Free energy of the three-level solid-on-solid model on the square lattice

The infinite square lattice has a site at each integer (x,y). Bonds join sites that differ by (1,0) or (0,1). Each site has a height h = 0 to 2, with steps gᵢⱼ = |hᵢ − hⱼ|, and eᵢ is 1 at either wall (h = 0 or 2) and 0 between them. The Boltzmann weight has a factor (3/5)^gᵢⱼ for each bond and (3/2)^eᵢ for each site. Z sums these weights on a box of N sites with free boundaries. Bound p = lim (ln Z)/N, which is −βf per site.

Bounds are rounded outwards (lower ones down, upper ones up). Gaps and percentages come from the printed numbers, unless stated otherwise.

Give the states 0, 1, 2 independent probabilities (1/27, 4/27, 22/27) on every site. By Gibbs–Bogoliubov, p is at least any state's entropy plus its mean log weight, here 0.5718 + 0.7462 ln(3/5) + (23/27) ln(3/2), so p ≥ 0.5360.

Order the sites by y, then x, and write the weight as a product of one factor W per site, which depends on that site and on a few earlier ones, its shield. Summing over the last site turns its W into a number R(shield), and so on backwards, so each site multiplies Z by between min R and max R. Moving a positive factor from some sites in one W to their translates in another leaves p unchanged, and can make R more even. Site 0 is the origin, and its shield is the first k of 1, 2, … = (−1,0), (0,−1), (1,−1), (2,−1), (3,−1), (−2,0), (4,−1), (−3,0). Shield states are listed up to reflecting the heights.

With nothing moved, only the sites that interact with site 0 matter.
W = (3/5)^(g₀₁ + g₀₂) · (3/2)^e₀, so R(00) = 3/2 + 9/25 + 243/1250 = 1284/625, R(01) = R(10) = 9/10 + 3/5 + 81/250 = 228/125, R(02) = 2×27/50 + 9/25 = 36/25, R(11) = 2×27/50 + 1 = 52/25.
Hence 36/25 ≤ e^p ≤ 52/25, and 0.364 ≤ p ≤ 0.733.

At k = 3, move factors from 1 to 0; 2 to 0; 1,2 to 0,3 and 2,3 to 1,0.
W = (3/5)^(g₀₁ + g₀₂) · (3/2)^e₀ · (16/17)^(e₀ − e₁) · (17/18)^(e₀ − e₂) · (5/6)^(g₀₃ − g₁₂) · (19/20)^(g₀₁ − g₂₃), so R(000) = 1.942, R(001) = 1.875, R(002) = 1.704, R(010) = 1.953, R(011) = 1.853, R(012) = 1.732, R(020) = 1.913, R(021) = 1.881, R(022) = 1.703, R(100) = 1.842, R(101) = 0.847 + 0.802 + 0.305 = 1.954, R(102) = 1.832, R(110) = 0.4800 + 0.8772 + 0.3333 ≈ 1.691, R(111) = 1.760.
Hence, rounding outwards, 1.690 ≤ e^p ≤ 1.955, and 0.524 ≤ p ≤ 0.671.

At k = 4, move factors from 2 to 0; 1,2 to 0,3; 1,3 to 0,4 and 2,3 to 1,0.
W = (3/5)^(g₀₁ + g₀₂) · (3/2)^e₀ · (102/103)^(e₀ − e₂) · (5/6)^(g₀₃ − g₁₂) · (17/18)^(g₀₁ + g₀₄ − g₁₃ − g₂₃). The 41 sums run from R(0022) = 1.1678 + 0.3396 + 0.2179 ≈ 1.725 to R(1000) = 1.080 + 0.606 + 0.241 = 1.927.
Hence, rounding outwards, 1.725 ≤ e^p ≤ 1.927, and 0.545 ≤ p ≤ 0.656.

Next, arbitrary moved factors are optimized for each side separately, the lower one by a local search. The upper bound is then the Markov entropy decomposition, which replaces the entropy per site by that of a site given its shield. Gaps are relative to Δ = p − 0.4608, the gain over uniformly random states, which is 0.150 at the midpoint of the best bounds.
k | shield states | p ≥ | p ≤ | gap/Δ | time
2 | 5 | 0.561 | 0.724 | 109% | 0.1 s
3 | 14 | 0.583 | 0.653 | 47% | 0.2 s
4 | 41 | 0.591 | 0.630 | 26% | 0.3 s
5 | 122 | 0.594 | 0.628 | 23% | 0.5 s
6 | 365 | 0.601 | 0.620 | 13% | 1 s
7 | 1,094 | 0.603 | 0.619 | 11% | 4 s
8 | 3,281 | 0.6062 | 0.6154 | 6.1% | 33 s

Adding (1,−1) at k = 3 divides the gap by 2.3, while adding (3,−1) at k = 5 removes 13% of it. The Bethe approximation, 0.5925, lies 9.1% of Δ below the best lower bound. At k = 6, the upper bound is 0.733 with nothing moved, 0.724 with one-site factors, 0.621 with pairs and 0.620 with triples, as with all factors. Leaving one site that doesn't interact with site 0 out of the k = 6 shield raises the unrounded upper bound by these shares of Δ: (1,−1) 49%, (2,−1) 20%, (3,−1) 5.8%, (−2,0) 5.0%.

The local distribution that attains the k = 8 upper bound has, uncertified, ⟨gᵢⱼ⟩ = 0.527 and ⟨eᵢ⟩ = 0.721, against 0.373 and 0.852 in the product state. With the weight (3/2)^(eᵢ) changed to w^(eᵢ), w = 6/5 gives p ≤ 0.4679 and w = 15/8 gives p ≤ 0.7872. As p is convex in ln w, with slope ⟨eᵢ⟩, chords to p ≥ 0.6062 prove 0.61 ≤ ⟨eᵢ⟩ ≤ 0.82, averaged over sites.